Gap of a frustration-free condensate with 5 modes

N bosons with annihilators a, b, c, d, e have the Hamiltonian H/N, where H = 2B₁†B₁ + 3B₂†B₂ + B₃†B₃ + 2B₄†B₄ + B₅†B₅ + B₆†B₆ + 2B₇†B₇ and
B₁ = ac − 2b²
B₂ = ad − 2bc
B₃ = ae − 2bd
B₄ = ae − 2c²
B₅ = bd − c²
B₆ = be − cd
B₇ = ce − d²
Bound the least nonzero level Δ as N → ∞.

All bounds are rounded outwards (lower ones down, upper ones up). The percentage width comes from the printed bounds.

H is a sum of positive terms hᵢⱼ, one for each pair of particles. On monomials in the creation operators it acts by differentiation, and is an integer matrix. It conserves n(b) + 2n(c) + 3n(d) + 4n(e). Two particles: H = [[2,−8], [−4,16]] on ac,b²; H = [[3,−6], [−6,12]] on ad,bc; H = [[3,−2,−8], [−2,5,−2], [−4,−1,18]] on ae,bd,c²; H = [[1,−1], [−1,1]] on be,cd; H = [[2,−4], [−2,4]] on ce,d²; and H = 0 on any other pair. So a pair term has norm at most 19.929.

Upper bounds. A condensate φ on which every B vanishes has zero energy. Move one boson to an eigenvector of the weighted sum of ∇B∇Bᵀ/|φ|². That state is an eigenstate of H/N up to an error of order 1/√N, so each nonzero eigenvalue x is at least Δ. A search for condensates with low x gave these examples. By amplitudes a:b:c:d:e,
1:0:0:0:0 has [[0,0,0,0,0], [0,0,0,0,0], [0,0,2,0,0], [0,0,0,3,0], [0,0,0,0,3]], x²(x − 2)(x − 3)² = 0, so Δ ≤ 2.
0:0:0:0:1 has [[3,0,0,0,0], [0,1,0,0,0], [0,0,2,0,0], [0,0,0,0,0], [0,0,0,0,0]], x²(x − 1)(x − 2)(x − 3) = 0, so Δ ≤ 1.
1:1:2:4:8 has [[124,−64,−74,−2,12], [−64,112,−16,−4,0], [−74,−16,151,−65,6], [−2,−4,−65,70,−18], [12,0,6,−18,6]]/43, x²(79507x³ − 856087x² + 2785497x − 2624706) = 0, so Δ ≤ 1.654.
2:1:1:1:1 has [[8,−16,−10,4,6], [−16,50,−7,−8,−3], [−10,−7,59,−17,−15], [4,−8,−17,26,−9], [6,−3,−15,−9,15]]/8, x²(16x³ − 316x² + 1971x − 3780) = 0, so Δ ≤ 3.711.

Lower bounds. H² sums products of pair terms that coincide (≥ 0), share one particle (T) or are disjoint (R ≥ 0). If T + tR ≥ κH for n particles and some fixed t, averaging over the n-subsets of N particles gives T + tR(n − 3)/(N − 3) ≥ κH(N − 2)/(n − 2). For large N the left side is at most H², so Δ ≥ κ/(n − 2). For n = 3, κ is the least generalized eigenvalue away from the zero mode. On the classes of connected states on which H acts, leaving out repeated spectra:
a²c,ab²: H = [[4,−8], [−8,16]], T = [[8,−16], [−16,32]], κ = 2
a²d,abc,b³: H = [[6,−6,0], [−12,14,−24], [0,−4,48]], T = [[18,−30,144], [−60,148,−1056], [48,−176,1536]], κ² − 35κ + 72 = 0, κ = (35 − √937)/2
a²e,abd,ac²,b²c: H = [[6,−2,−8,0], [−4,8,−2,−12], [−8,−1,22,−8], [0,−6,−8,40]], T = [[18,−12,−56,88], [−24,70,98,−380], [−56,49,184,−340], [88,−190,−340,1088]], 73κ³ − 2363κ² + 8121κ − 1151 = 0, κ = 0.1481
abe,acd,b²d,bc²: H = [[4,−1,−4,−8], [−1,6,−8,−12], [−2,−4,26,−2], [−4,−6,−2,42]], T = [[10,56,−80,−184], [56,58,−84,−372], [−40,−42,370,−42], [−92,−186,−42,1154]], 195κ³ − 7219κ² + 36184κ + 395140 = 0, κ = −5.076
ace,ad²,b²e,bcd,c³: H = [[7,−4,−8,−2,−24], [−2,10,0,−6,0], [−4,0,18,−1,0], [−2,−12,−2,18,−6], [−4,0,0,−1,54]], T = [[96,−20,−52,14,−960], [−10,66,28,−74,84], [−26,28,66,−26,102], [14,−148,−52,195,−294], [−160,28,34,−49,1944]], 1071κ⁴ − 55682κ³ + 671904κ² − 2277905κ + 1871300 = 0, κ = 1.213
ade,bce,bd²,c²d: H = [[6,−6,−4,−8], [−6,15,−4,−2], [−2,−2,14,−2], [−4,−1,−2,20]], T = [[22,−20,−24,−24], [−20,77,−64,−10], [−12,−32,130,−18], [−12,−5,−18,76]], 123κ³ − 2137κ² + 10997κ − 17567 = 0, κ = 3.469
ae²,bde,c²e,cd²: H = [[6,−2,−8,0], [−4,6,−2,−2], [−8,−1,22,−4], [0,−1,−4,6]], T = [[18,−8,−56,36], [−16,15,14,−12], [−56,7,184,−86], [36,−6,−86,26]], 39κ³ − 410κ² − 356κ + 2533 = 0, κ = −2.601
be²,cde,d³: H = [[2,−1,0], [−2,3,−12], [0,−2,12]], T = [[2,−3,12], [−6,21,−108], [4,−18,96]], κ² − 9κ + 6 = 0, κ = (9 − √57)/2
That proves nothing.
For n = 4, t = 1, κ is the least generalized eigenvalue away from the zero mode. On the worst classes of connected states on which H acts, leaving out repeated spectra:
a²be,a²cd,ab²d,abc²,b³c: H = [[7,−1,−4,−8,0], [−1,11,−8,−12,0], [−4,−8,29,−2,−18], [−8,−12,−2,46,−24], [0,0,−6,−8,84]], T + R = [[38,112,−104,−240,264], [112,166,−148,−480,432], [−104,−148,638,152,−1716], [−240,−480,152,1730,−2652], [88,144,−572,−884,5952]], κ = −3.143
abe²,acde,ad³,b²de,bc²e,bcd²,c³d: H = [[8,−1,0,−4,−8,0,0], [−2,11,−12,−8,−12,−4,−24], [0,−2,21,0,0,−6,0], [−4,−4,0,28,−2,−2,0], [−8,−6,0,−2,47,−4,−3], [0,−2,−18,−2,−4,28,−6], [0,−4,0,0,−1,−2,57]], T + R = [[52,47,12,−104,−256,44,48], [94,215,−240,−128,−444,44,−1080], [4,−40,366,28,48,−196,84], [−104,−64,84,486,−32,−84,114], [−256,−222,144,−32,1624,−242,−138], [44,22,−588,−84,−242,662,−360], [16,−180,84,38,−46,−120,2280]], κ = −2.576
That proves nothing.

Lower bounds on Δ as n grows. Knabe's version uses only the n-particle gap ε and the pair term's norm, and the other columns are κ/(n − 2):
n | largest matrix | gap ε of H ≥ | Knabe (ε − 19.929)/(n − 2) | t = 0 | t = 1 | t = 100 | seconds
3 | 5 | 2.821 | none | fails (≈ −5.1) | fails (≈ −5.1) | fails (≈ −5.1) | 0.03
4 | 8 | 3.675 | none | fails (≈ −2.0) | fails (≈ −1.6) | fails (≈ −0.70) | 0.05
5 | 12 | 4.553 | none | fails (≈ −0.82) | fails (≈ −0.59) | fails (≈ −0.0095) | 0.06
7 | 24 | 6.36 | none | fails (≈ −0.22) | 0.0468 | 0.520 | 0.2
10 | 55 | 9.151 | none | 0.209 | 0.469 | 0.767 | 0.5
15 | 150 | 13.92 | none | 0.545 | 0.743 | 0.888 | 2

So 0.888 ≤ Δ ≤ 1, a width of 11% of the upper bound. A worst state (uncertified) at n = 15, t = 100 has mean composition 1:5:<1:8:86%, against 0:0:0:0:100% for the best condensate above.